Stretching zero-point energy of the dichlorosilyl radical

Consider the 3 bonds of the dichlorosilyl radical (SMILES Cl[SiH]Cl), leaving out all other motion: 1 and 2 are Si–Cl (2.064 Å, a = 1.57 Å⁻¹); 3 is Si–H (1.486 Å, a = 1.56 Å⁻¹). With Δrᵢ a bond's extension and aᵢ its Morse parameter, let xᵢ = aᵢΔrᵢ ∈ ℝ, pᵢ = −i∂/∂xᵢ and yᵢ = 1 − exp(−xᵢ). Wilson's kinetic matrix and B3LYP/def2-TZVPP force constants, rounded and without couplings under 0.4%, give symmetric matrices g and f. In cm⁻¹, H = p·gp + y·fy, with

p·gp = 2.67(p₁² + p₂²) + 42.2p₃² − p₁p₂ − 0.9(p₁p₃ + p₂p₃),
y·fy = 27000(y₁² + y₂²) + 27900y₃² + 3400y₁y₂.

Bound its lowest eigenvalue E. All claims are about this model, not about experiment.

Bounds, including any figure marked "at least", are rounded outwards (lower ones down, upper ones up); within lower bounds, ε and d·η/2 are rounded up, and the bonds' energies down, while the full N is shrunk slightly. The percentages below come from the printed numbers.

Uncoupled, each bond would be a Morse oscillator with energy √(gᵢᵢfᵢᵢ) − gᵢᵢ/4, in all 2·267.828 + 1074.521 = 1610.177. Since |2gᵢⱼpᵢpⱼ| ≤ ε(gᵢᵢpᵢ² + gⱼⱼpⱼ²) for ε = |gᵢⱼ|/√(gᵢᵢgⱼⱼ), and likewise for f, paying for the cross terms leaves the shares (0.769, 0.769, 0.914) of the gᵢᵢ and (0.937, 0.937, 1) of the fᵢᵢ. So E ≥ 2·227.4 + 1027.72 = 1482.52, and with one quantum in bond 1 the next level is at least 1934.24.

Completing a square with any vector field F(x) gives p·gp ≥ div F − F·g⁻¹F. Take F = N(y − η) for a matrix N with diagonal d, so that div F = Σdᵢ(1 − yᵢ), and put η = f⁻¹d/2. What remains is a quadratic form, and

E ≥ tr N − d·η/2 whenever f − Nᵀg⁻¹N ⪰ 0.

For N = diag(237.2, 237.2, 1059.9) that matrix has the pivots 5100, 3930, 1.96, and E ≥ 1534.3 − 11.05. The choice N = √(gf) makes the matrix vanish. Its trace is half the sum of the harmonic frequencies 497.9, 566.4, 2170.4, which before their rounding is at least 1617.3776. It has d = (266.20, 266.20, 1084.99) and η = (0.00464, 0.00464, 0.0194), whose unrounded values give d·η/2 ≤ 11.7829. A rounded version that passes the test exactly is N = [266.19, −17, −9.41; −17, 266.19, −9.41; −9.68, −9.68, 1084.98], which gives 1605.577.

From above, take the product of exp(−bᵢ(1 − mᵢ)xᵢ + bᵢyᵢ), with b = (100.6, 100.6, 25.71) and means ⟨y⟩ = m = (0.00468, 0.00468, 0.0194). Its energy is 799.30 (kinetic) + 799.20 (variances) + 11.76 (m·fm). Ritz's method multiplies it by polynomials in y. Each distance below is to the best opposite bound, 1605.60350 or 1605.60367, relative to the anharmonic correction 11.7829.

method | bound | distance | time
N diagonal | ≥ 1523.25 | 699% | 20 ms
N full (9 entries) | ≥ 1605.5947 | 0.076% | 5 ms
degree 0 (1 function) | ≤ 1610.3 | 40% | 10 ms
degree 2 (10 functions) | ≤ 1605.664 | 0.51% | 20 ms
degree 4 (35 functions) | ≤ 1605.6047 | 0.010% | 20 ms
degree 6 (84 functions) | ≤ 1605.60367 | 0.0014% | 20 ms

Temple's inequality, with the variance 0.05217 at degree 6 and the next level's bound 1934.24, gives E ≥ 1605.60350. That beats the full N. So 1605.60350 ≤ E ≤ 1605.60367 for the dichlorosilyl radical, and the uncoupled value is too high by at least 4.5.

Forcing some entries of N to zero, and maximizing its trace again, shows what the 2 kinds of pair with the largest |NᵢⱼNⱼᵢ| are worth; the loss is the fall in the lower bound. Couplings are relative to the geometric mean of the diagonal, and the correlation of the y's is the Ritz state's.

pairs | bonds | in g | in f | correlation | loss
(1,2) | Si–Cl, Si–Cl | −0.187 | 0.063 | −0.126 | 34
(1,3) (2,3) | Si–Cl, Si–H | −0.042 | 0 | −0.017 | 35

For other masses, recalculate the full N, and the Ritz value at degree 6 with b and m adapted to the new g. A deuteron on bond 3 makes g₃₃ = 21.86 and 1306.2075 ≤ E ≤ 1306.2173.

Gaps and ratios use the printed bounds unless stated. Intermediate decimals and uncertified values are each rounded from full precision. The final lower bound is from Temple's inequality. The rounded N that is printed proves less.